Ground-state bootstrap of a soft mode with two components

On the whole of ℝ², with ħ = 1, H = ½(p_x² + p_y²) + V and
  V = 0.5(x² + y²) + 0.5(x² + y²)² + 0.5xy.
Bound the ground energy E₀ on both sides.

Bounds, including derived ones, are rounded outwards (lower ones down, upper ones up). Widths and growth factors come from the printed numbers, and keep two significant digits.

Expanded, V = 0.5x⁴ + x²y² + 0.5y⁴ + 0.5x² + 0.5xy + 0.5y². The ground state is invariant under (x, y) → (−x, −y) and (x, y) → (y, x). The partial derivatives of V are
  V_x = 2x³ + 2xy² + x + 0.5y
  V_y = 2x²y + 2y³ + 0.5x + y
Stationarity, ⟨[H, O]⟩ = 0, gives
  O = xp_x: ⟨p_x²⟩ = 2⟨x⁴⟩ + 2⟨x²y²⟩ + ⟨x²⟩ + 0.5⟨xy⟩
So E₀ = ⟨ε⟩, with ε = 1.5x⁴ + 3x²y² + 1.5y⁴ + x² + xy + y².

Every state has ⟨O†O⟩ ≥ 0, and the ground state also has ⟨O†[H, O]⟩ ≥ 0, as O cannot lower its energy. For O = ∂_x + W, with a polynomial W, these are ⟨P⟩ ≥ 0 and ⟨N⟩ ≥ 0, where
  P = xV_x + W² − W_x, N = ½V_xx − 2WV_x + 0.5|∇W|², and likewise in the other variables.

From below:
  O = ∂_x + 1.5x + 0.2y: P₁ = 2x⁴ + 2x²y² + 3.25x² + 1.1xy + 0.04y² − 1.5
  O = ∂_y + 0.2x + 1.5y: P₂ = 2x²y² + 2y⁴ + 0.04x² + 1.1xy + 3.25y² − 1.5
  ε − 0.5P₁ − 0.5P₂ = 0.5x⁴ + x²y² + 0.5y⁴ − 0.645x² − 0.1xy − 0.645y² + 1.5
This equals 1.25 + vᵀGv, where the positive pivots of G's Gaussian elimination show that it is a sum of squares:
  v = (y², xy, x², 1), G = [0.5, 0, 0.4, −0.3225; 0, 0.2, 0, −0.05; 0.4, 0, 0.5, −0.3225; −0.3225, −0.05, −0.3225, 0.25], pivots ≈ 0.50, 0.20, 0.18, 0.0064
Hence E₀ ≥ 1.25.

From above:
  O = ∂_x + 2.1x: N₃ = −8.4x⁴ − 8.4x²y² − 1.2x² − 2.1xy + y² + 2.705
  O = ∂_y + 2.1y: N₄ = −8.4x²y² − 8.4y⁴ + x² − 2.1xy − 1.2y² + 2.705
  −ε − 0.24N₃ − 0.24N₄ = 0.516x⁴ + 1.032x²y² + 0.516y⁴ − 0.952x² + 0.008xy − 0.952y² − 1.2984
This equals −1.75 + vᵀGv:
  v = (y², xy, x², 1), G = [0.516, 0, 0.5, −0.476; 0, 0.032, 0, 0.004; 0.5, 0, 0.516, −0.476; −0.476, 0.004, −0.476, 0.4516], pivots ≈ 0.52, 0.032, 0.032, 0.0051
Hence E₀ ≤ 1.75.

Give weight 1 to x and y and weight 2 to each momentum. Both conditions, for all O up to a total weight, and stationarity, for products of two such O, form a semidefinite program in the moments. Its least and greatest ⟨H⟩ bound E₀, and its duals are checked exactly. The width between the bounds is relative to the zero-point energy, E₀ − min V ≈ 1.47.

constraints | free moments | lower | upper | width | seconds
⟨V⟩ with position moments only | 5 | −0.0001 | none | — | 0.03
weight 2, without ⟨O†[H, O]⟩ ≥ 0 | 5 | 1.29 | none | — | 0.03
weight 2 (8 operators) | 5 | 1.29 | 1.74 | 0.31 | 0.07
weight 3 (16 operators) | 10 | 1.4699 | 1.488 | 0.012 | 0.07
weight 4 (30 operators) | 16 | 1.4709318 | 1.471029 | 6.6×10⁻⁵ | 0.1
weight 5 (50 operators) | 25 | 1.47093303 | 1.47093307 | 2.7×10⁻⁸ | 0.3

Trial states give E₀ ≤ 1.4786 (Hartree product) and E₀ ≤ 1.47093304 (44 oscillator states a variable). The bootstrap's upper bound passes the first at weight 4.

With constraints left out at weight 4, each bound's distance from the opposite end of the best interval, [1.47093303, 1.47093304], grows by the factor in brackets:

restriction | lower | upper
momenta appear in no product | 1.4669 (×3300) | 1.74 (×2800)
no product of two momenta | 1.470903 (×24) | 1.47106 (×1.3)
no O above weight 2 mixes variables | 1.4671 (×3100) | 1.483 (×130)
⟨O†[H, O]⟩ ≥ 0 only to weight 3, stationarity kept | 1.4699 (×830) | 1.488 (×180)
⟨O†O⟩ only to weight 3 | 1.47021 (×580) | 1.4737 (×29)

The same constraints bound other means. The further columns are uncertified.

mean of | certified at weight 4 | a loose optimum at weight 2, without ⟨O†[H, O]⟩ ≥ 0 | Hartree product state
x² | [0.28542, 0.28555] | 0.3332 | 0.28
xy | [−0.02046, −0.02041] | −0.036 | 0 within 10⁻⁴
x⁴ | [0.22959, 0.22964] | 0.1711 | 0.22
p_x² | [0.88885, 0.88895] | 0.76 | 0.89

The loose optimum has ⟨x⁴⟩/⟨x²⟩² = 1.54, while the true ratio is in [2.815, 2.819]. O = x − y − 0.05x³ + 0.06x²y − 0.06xy² + 0.05y³ has zero mean, ⟨O[H, O]⟩ ≤ 0.8845 and ⟨O²⟩ ≥ 0.5434, so E₁ − E₀ ≤ 1.628 (diagonalization gives 1.626). The variance of x is at least 0.285, so the dipole sum rule makes its polarizability at least 4 × 0.285² ≥ 0.324.